A spin glass with local fields on the square bilayer, repeating every 24 sites

The infinite square bilayer consists of the integer points (x, y, z) with z = 0 or 1, with metric R² = x² + y² + z². Spins σ = ±1 have H = −Σ J σσ′ − Σ η σ, with bonds on the pairs at R² = 1. The couplings have periods (4,0,0) and (0,3,0). A cell's sites are a (0,0,0), b (1,0,0), c (2,0,0), d (3,0,0), e (0,1,0), f (1,1,0), g (2,1,0), h (3,1,0), i (0,2,0), j (1,2,0), k (2,2,0), l (3,2,0), m (0,0,1), n (1,0,1), o (2,0,1), p (3,0,1), q (0,1,1), r (1,1,1), s (2,1,1), t (3,1,1), u (0,2,1), v (1,2,1), w (2,2,1), x (3,2,1). Two letters name a bond, which may cross into the next cell. Unless listed, J = 1 and η = 0.

Sample 1: J = −1 on ab, cg, dh, fg, fj, il, iu, qt; η = −1 on a, o, u; η = 1 on g, j, q; η = −2 on i, p, t; η = 2 on n.
Sample 2: J = −1 on ae, bn, dh, eq, fr, hl, jk, kw, mu, qu, rs, tx; η = −1 on a, k, n; η = 1 on d, g, o, p, v, w; η = −2 on b, l; η = 2 on h, r, s.
Sample 3: J = −1 on ab, am, bf, bn, jv, mu, no, px, rs, rv; η = −1 on t, u, x; η = 1 on p; η = −2 on b, g, h, k, w; η = 2 on f, i, m, n.
Sample 4: J = −1 on ab, bc, cg, ck, dh, eq, gh, gs, mq, qr, sw; η = −1 on e, r, t; η = 1 on s; η = 2 on c, f, h, n.

Bound each sample's ground-state energy per cell, E₀, over all configurations of the infinite lattice.

Per cell, E = −S + 2W, where S is the sum of the strengths |J| and |η|, and W is that sum over the broken (positive) terms. A loop with a negative product of J, or a path [a…b] with a negative product of J and its two end fields, must break one of these terms. If such loops and paths are weighted so that those through each term add to at most its strength, their total weight is at most W. Those tried here repeat no letter, paths have at most 6 terms, and loops must close in the infinite lattice.

Sample 1 has S = 74. Its shortest candidates have 3 terms ([ij], [iu], [no], [qu]), and the best weights give W ≥ 3. Breaking ij, no, u in every cell (a single letter is a field) would pay for these, but gives aium no break. Allowing up to 4, 5, 6 terms (38, 125, 537 candidates) gives 23/2, 12, 13.
The certificate puts weight 1 on [iu], [no], abnm, adli, cgso, dhtp, efji, qtxu, [pmq], [aehg], [nrst], fgkwvr, [jklxp]. So E₀ ≥ −74 + 2·13 = −48.
Setting σ = +1 only on g breaks ab, dh, fj, gh, gk, gs, il, iu, qt, j, n, q, so W = 13 and E₀ = −48. The shortest loops and paths proved 23% of W. A ground state can break terms with spare strength only at zero density, and here these are bc, bf, bj, cd, ck, eq, hl, jv, mu, nv, op, ow, qr, sw, uv, wx, i, t.

Sample 2 has S = 79. Its shortest candidates have 3 terms ([ad], [bn], [dh], [dl], [gk], [no], [nr], [nv], [rs]), and the best weights give W ≥ 4. Breaking gk, rs, d, n in every cell would pay for these, but gives aium no break. Allowing up to 4, 5 terms (68, 222 candidates) gives 14, 16.
The certificate puts weight 1 on [dh], [nv], [rs], aium, abfe, ckwo, ehtq, ghlk, qrvu, stxw, [gfr], [lxp], [adpo], [bjvw], [bcgs], [kjil]. So E₀ ≥ −79 + 2·16 = −47.
Setting σ = +1 only on h, m, n, o, p, q, r, s, t, v, w breaks ae, am, co, dp, eh, gh, gs, jk, jv, px, rs, uv, wx, d, g, n, so W = 16 and E₀ = −47. The shortest loops and paths proved 25% of W. Strength is spare on bn, cd, dl, ei, fj, mn, mp, mq, no, nr, os, pt, ux, h.

Sample 3 has S = 82. Its shortest candidates have 3 terms ([fg], [iu], [pt]), and the best weights give W ≥ 3. Breaking fg, iu, pt in every cell would pay for these, but gives aeqm no break. Allowing up to 4, 5 terms (43, 171 candidates) gives 12, 13.
The certificate puts weight 1 on [pt], aeqm, dlxp, fgsr, jkwv, mnvu, [bjf], [feh], [ilk], [iux], [badh], [mpow], [nrqu]. So E₀ ≥ −82 + 2·13 = −56.
Setting σ = +1 only on f, m, n, p, r breaks ab, dp, ef, fg, fj, jv, mq, nv, op, pt, qr, i, so W = 13 and E₀ = −56. The shortest loops and paths proved 23% of W.

Sample 4 has S = 72. Its shortest candidates have 3 terms ([ef], [eh], [fr], [ht], [nr], [rs], [st]), and the best weights give W ≥ 3. Breaking e, r, t in every cell would pay for these, but gives abfe no break. Allowing up to 4 terms (33 candidates) gives 12.
The certificate puts weight 1 on [ef], [ht], [nr], abji, adhe, ckwo, fgsr, ghlk, mptq, qrvu, stxw, [cbf]. So E₀ ≥ −72 + 2·12 = −48.
Setting σ = −1 only on g, q breaks ab, bc, ck, dh, fg, gk, qt, qu, sw, e, r, t, so W = 12 and E₀ = −48. The shortest loops and paths proved 25% of W.

All this took 3 s.